Two qubits with ZZ coupling, and two modes with bond and anisotropic coupling

With Pauli matrices X, Y, Z and untruncated oscillators a and b, in units of a's quantum,
H = 1.5(Z₁ + Z₂) + Z₁Z₂ + a†a + 0.5b†b + 0.5Z₁Z₂(a + a†) + [(0.5X₁ + 0.25iY₁)b† + h.c.].
Bound the ground energy E from below, by sums of squares and by constraints on the ground state's moments.

Bounds are rounded outwards (lower ones down, upper ones up). Gaps and percentages come from the printed numbers, unless stated otherwise.

H is real and commutes with Z₂ and Z₁(−1)^(b†b). A Ritz state with up to 10 quanta gives E ≤ −2.504588, which is S ≈ 0.505 below the uncoupled level at −2.000. Dropping the squares A†A with A = 0.5Z₁Z₂ + a and 0.5A†A with A = X₁ + 0.5iY₁ + b leaves −0.875 + 2Z₁ + 1.5Z₂ + Z₁Z₂, so E ≥ −3.3750, a gap of 1.7 S.

Any other squares A†A may be dropped too, if what remains acts on the qubits alone. Letting A combine a, a†, b, b† and qubit operators of the same symmetry gives −2.7127, closing 76% of that gap. Further terms in A, the best pair first, with the runners-up in brackets:
Z₁b and Z₁b†: −2.5976, 89% closed (in their place, the pair with Z₁Z₂b would reach about −2.5987 and that with iY₁a −2.6047).
X₁a and X₁a†: −2.5214, 98% closed (in their place, the pair with iY₁a would reach about −2.5214 and that with X₁Z₂a −2.5214).
iY₁a and iY₁a†: −2.5091, 99% closed (in their place, the pair with iY₁Z₂a would reach about −2.5091 and that with X₁Z₂b −2.5214).

Pruned and rounded, such a certificate is H = R + Σ Qᵢⱼvᵢ†vⱼ, with Q positive semidefinite and given by its lower triangle:
v = (X₁, iY₁, iY₁Z₂, b, b†, X₁a, X₁a†, Z₁b, Z₁b†),
Q = [0.186; −0.366, 0.814; −0.071, 0.227, 0.364; −0.1, 0.209, 0.006, 0.145; 0.078, −0.157, 0.006, −0.07, 0.045; 0.068, −0.135, −0.514, 0.031, −0.043, 0.973; −0.068, 0.135, 0.014, 0.043, −0.031, 0, 0.027; −0.191, 0.371, 0.02, 0.045, −0.07, 0.031, 0.07, 0.263; −0.075, 0.151, −0.02, 0.07, −0.045, 0.07, 0.031, 0.07, 0.047].
Expanding reproduces H's terms with oscillators, for example:
X₁b: −0.1 + 0.078 + 0.371 + 0.151 = 0.5
iY₁b: 0.191 − 0.075 − 0.209 − 0.157 = −0.25
Z₁Z₂a: 0.514 − 0.014 = 0.5
a†a: 0.973 + 0.027 = 1
b†b: 0.145 + 0.045 + 0.263 + 0.047 = 0.5
a: 0.068 − 0.068 = 0
Z₁a: 0.135 − 0.135 = 0
X₁Z₂b: 0.02 − 0.02 = 0
iY₁Z₂b: −0.006 + 0.006 = 0
b²: −0.07 + 0.07 = 0
What remains is R = −1.483 + 0.858Z₁ + 1.046Z₂ + 0.858Z₁Z₂, whose lowest eigenvalue gives E ≥ −2.529. This short version closes 97% of the first gap.

Allowing every A that is linear in the oscillators is the same as minimizing ⟨H⟩ over moments of degree 2 with all ⟨A†A⟩ ≥ 0, and gives −2.5091. An eigenstate also has ⟨[H, O]⟩ = 0, which that optimum violates. Of the most violated cases, these four gain most, with shares from unrounded bounds:
[H, X₁Z₂b] = −0.5Z₂ + 0.25Z₁Z₂ + 2iY₁b − 0.5X₁Z₂b + 3iY₁Z₂b + i(Y₁ab + Y₁a†b) − 0.5(Z₁Z₂b² − Z₁Z₂b†b) has the mean −0.033. Imposed alone, it closes 11% of what is left.
[H, X₁b] = −0.5 + 0.25Z₁ − 0.5X₁b + 3iY₁b + 2iY₁Z₂b − 0.5(Z₁b² − Z₁b†b) + i(Y₁Z₂ab + Y₁Z₂a†b) has the mean 0.033. Imposed alone, it closes 11% of what is left.
[H, iY₁b] = 0.25 − 0.5Z₁ + 3X₁b − 0.5iY₁b + 2X₁Z₂b − Z₁b² − Z₁b†b + X₁Z₂ab + X₁Z₂a†b has the mean 0.037. Imposed alone, it closes 4.8% of what is left.
[H, iY₁Z₂b] = 0.25Z₂ − 0.5Z₁Z₂ + 2X₁b + 3X₁Z₂b − 0.5iY₁Z₂b + X₁ab + X₁a†b − Z₁Z₂b² − Z₁Z₂b†b has the mean −0.037. Imposed alone, it closes 4.8% of what is left.
A ground state has ⟨O†[H, O]⟩ ≥ 0 as well, since O cannot lower its energy. The cases that limit the fourth moments are
O = a²: ⟨Z₁Z₂a†²a + 2a†²a²⟩ ≤ 0.
O = ab: ⟨0.5X₁a†b†a + 0.25iY₁a†b†a + 0.5Z₁Z₂a†b†b + 1.5a†b†ab⟩ ≤ 0.
O = b²: ⟨X₁b†²b + 0.5iY₁b†²b + b†²b²⟩ ≤ 0.

In the table O runs over the products whose commutator fits the degree, and ⟨Oᵢ†[H, Oⱼ]⟩ is a positive matrix. A row keeps the bound from a subset of its constraints if that came out higher.
constraints | moments | lower bound | gap/S | time
degree 2: squares | 35 | −2.5091 | 0.0089 | 20 ms
and [H, O] | 35 | −2.5068 | 0.0044 | 20 ms
and O†[H, O] | 35 | −2.5068 | 0.0044 | 40 ms
degree 4: squares alone | 151 | −2.5091 | 0.0089 | 0.1 s
and O†[H, O] for O = a², ab, b² | 151 | −2.50470 | 2.2e-4 | 70 ms
and [H, O] | 151 | −2.504629 | 8.1e-5 | 90 ms
and O†[H, O] | 151 | −2.504629* | 8.1e-5 | 0.2 s
*Proved, but the solver was too inaccurate to tell whether these constraints give more.
Squares of degree 4 alone gain nothing, as their quartic terms cannot cancel. The solver's residuals are bounded with the ground state's ‖aᵏψ‖ ≤ 0.5ᵏ and ‖bᵏψ‖ ≤ 1.5ᵏ, which follow from taking those powers for O. Maximizing ⟨H⟩ under the last row's constraints gives E ≤ −2.50441 with no trial state.

With ⟨H⟩ held below the Ritz bound, the sixth row encloses these moments of the equal mixture of ground states:
moment | first row's optimum (uncertified) | proved
⟨Z₁⟩ | −0.747 | [−0.7630, −0.7627]
⟨Z₂⟩ | −1.000 | [−1.0000, −0.9999]
⟨Z₁Z₂⟩ | 0.747 | [0.7627, 0.7630]
⟨X₁b⟩ | −0.425 | [−0.3931, −0.3926]
⟨iY₁b⟩ | 0.234 | [0.2397, 0.2400]
⟨Z₁Z₂a⟩ | −0.352 | [−0.3571, −0.3568]
⟨a²⟩ | 0.176 | [0.1784, 0.1786]
⟨a†a⟩ | 0.153 | [0.1570, 0.1573]
⟨b†b⟩ | 0.211 | [0.1785, 0.1792]